²⁸Si in the d5/2–s1/2–d3/2 shell model with a quadrupole force, spin 0

²⁸Si is modelled as six protons and six neutrons outside an inert ¹⁶O core, in the finite basis of the orbits 0d5/2, 1s1/2 and 0d3/2 at ε = 0, 0.9 and 5.1 MeV. They interact only through the force −0.2 MeV·(r₁r₂/b²)² P₂(cos θ₁₂) between distinct nucleons, for oscillator orbitals of length b. Bound E, the lowest of the 3,372 levels with spin I = 0.

After allowing for any numerical error, bounds are rounded outwards (lower ones down, upper ones up). Gaps come from the printed numbers, and each set of other percentages is rounded to sum to 100%, counting any unlisted rest.

Diagonal elements of the interaction V, in MeV:
d5/2–d5/2, J = 0…5: −0.56, −0.37, −0.06, 0.23, 0.28, −0.20
d5/2–s1/2, J = 2, 3: 0.08, −0.40 (T = 0) and −0.08, 0.40 (T = 1)
d5/2–d3/2, J = 1…4: −0.43, 0.15, 0.22, −0.20 (T = 0) and −0.35, −0.04, 0.40, −0.08 (T = 1)
s1/2–s1/2, J = 0, 1: 0, 0
s1/2–d3/2, J = 1, 2: −0.40, −0.08 (T = 0) and 0.40, 0.08 (T = 1)
d3/2–d3/2, J = 0…3: −0.49, −0.10, 0.29, −0.10
Between J = 0 pairs in d5/2, s1/2, d3/2, V ≈ [−0.56, −0.69, −0.17; −0.69, 0, −0.57; −0.17, −0.57, −0.49].

Average over all determinants of protons (d5/2)⁶, neutrons (d5/2)⁶. Pair counts times means of the unrounded V, isospin 0 then 1, are 21·(−0.080) + 45·0.112 for d5/2–d5/2. With Σε = 0, this centroid, taken without regard to spin, is 3.36.

H is the sum over 66 pairs of V + (ε₁ + ε₂)/11, whose lowest eigenvalues, with their (J, T), are at least −1.113 (0, 1), −1.056 (1, 0), −0.820 (3, 0) and −0.698 (2, 1). So E ≥ 66·(−1.113) ≥ −73.46. By Yang's bound one pair state holds at most 12·14/(2·24) = 7/2 pairs, so filling the multiplets gives E ≥ (21/2)·(−1.113) + (21/2)·(−1.056) + (49/2)·(−0.820) + (41/2)·(−0.698) ≥ −57.18.

Minimizing ⟨H⟩ over two-body density matrices that obey necessary conditions gives a lower bound. Coupled to good angular momentum, the matrix has 63 entries, with ⟨I²⟩ = 0. D, Q and G require ⟨O†O⟩ ≥ 0 for O = aa, a†a† and a†a, and T1 and T2 require ⟨O†O + OO†⟩ ≥ 0 for a†a†a† and a†a†a, in blocks labelled by the rank and isospin of O. Where a row's optimum clearly violates a block not yet imposed, one is named.
conditions | blocks, largest size | E ≥ | gap | violated eigenvalue | time
D | 10, 5 | −57.06 | 2288% | G(0, 1): −7.3 | 30 ms
DQ | 20, 5 | −37.50 | 1515% | G(0, 1): −5.0 | 50 ms
DG | 22, 8 | −1.58 | 95% | Q(3, 0): −0.14 | 0.1 s
DQG | 32, 8 | −0.92 | 69% | T1(1/2, 1/2): −0.14 | 0.2 s
+T1 | 45, 22 | 0.23 | 24% | T2(3/2, 1/2): −0.085 | 0.3 s
+T2 | 60, 66 | 0.57 | 10% | – | 1 s
From above, diagonalization (93,710 states, 14 s) gives 0.83. So 0.57 ≤ E ≤ 0.83 MeV, with the lower bound from the +T2 row, whose own certificate isn't printed. Gaps to that upper bound are shares of 2.53 MeV, the trial state's gain below the centroid.

In the trial state, the DQG certificate's squares make up its gap of 1.75 MeV (G 68%, Q 17%, D 15%). Of its 12 G blocks, these matter most. Listed, from unrounded values, are the lowest eigenvalue at the DQ optimum, the MeV lost if the block is dropped, its squares' value in the trial state, and the main transitions in its leading square (where that is well determined).
block | eigenvalue | loss | value | transitions
(0, 1) | −5.00 | 1.7 | 0.002 | 46% d5/2→d5/2, 40% d3/2→d3/2, 14% s1/2→s1/2
(1, 1) | −3.46 | 1.6 | 0.21 | 65% d3/2→d5/2, 13% s1/2→s1/2, 13% d5/2→d5/2
(1, 0) | −2.96 | 1.5 | 0.10 | –
(2, 0) | −3.42 | 1.1 | 0.27 | 64% d3/2→d5/2, 12% d3/2→s1/2, 10% d5/2→d5/2
(2, 1) | −3.77 | 0.51 | 0.11 | 46% d3/2→s1/2, 30% s1/2→d5/2, 11% d3/2→d5/2
(3, 0) | −2.41 | 0.37 | 0.23 | 37% s1/2→d5/2, 23% d5/2→s1/2, 18% d5/2→d5/2
(4, 0) | 0.07 | 0.16 | 0.07 | 91% d3/2→d5/2, 9% d5/2→d5/2
(3, 1) | −3.04 | 0.12 | 0.19 | 37% s1/2→d5/2, 23% d3/2→d5/2, 19% d5/2→s1/2

The orbits' occupations (uncertified), and the number of pairs in the fullest J = 0 isotriplet:
optimum | d5/2 | s1/2 | d3/2 | pairs
DQ | 6.00 | 2.00 | 4.00 | <0.001
DQG | 8.53 | 2.38 | 1.08 | 2.99
+T1 | 9.52 | 2.07 | 0.41 | 3.17
+T2 | 9.64 | 2.02 | 0.33 | 2.70
diagonalization | 9.86 | 1.90 | 0.25 | 2.78

With ⟨H⟩ ≤ 0.83 added, the last rung proves that the lowest state has, on average, 8.81 to 10.56 nucleons in d5/2, 1.22 to 2.71 in s1/2 and 0.09 to 0.72 in d3/2. So d5/2 holds at least 1.44 fewer than the 12 of simple filling.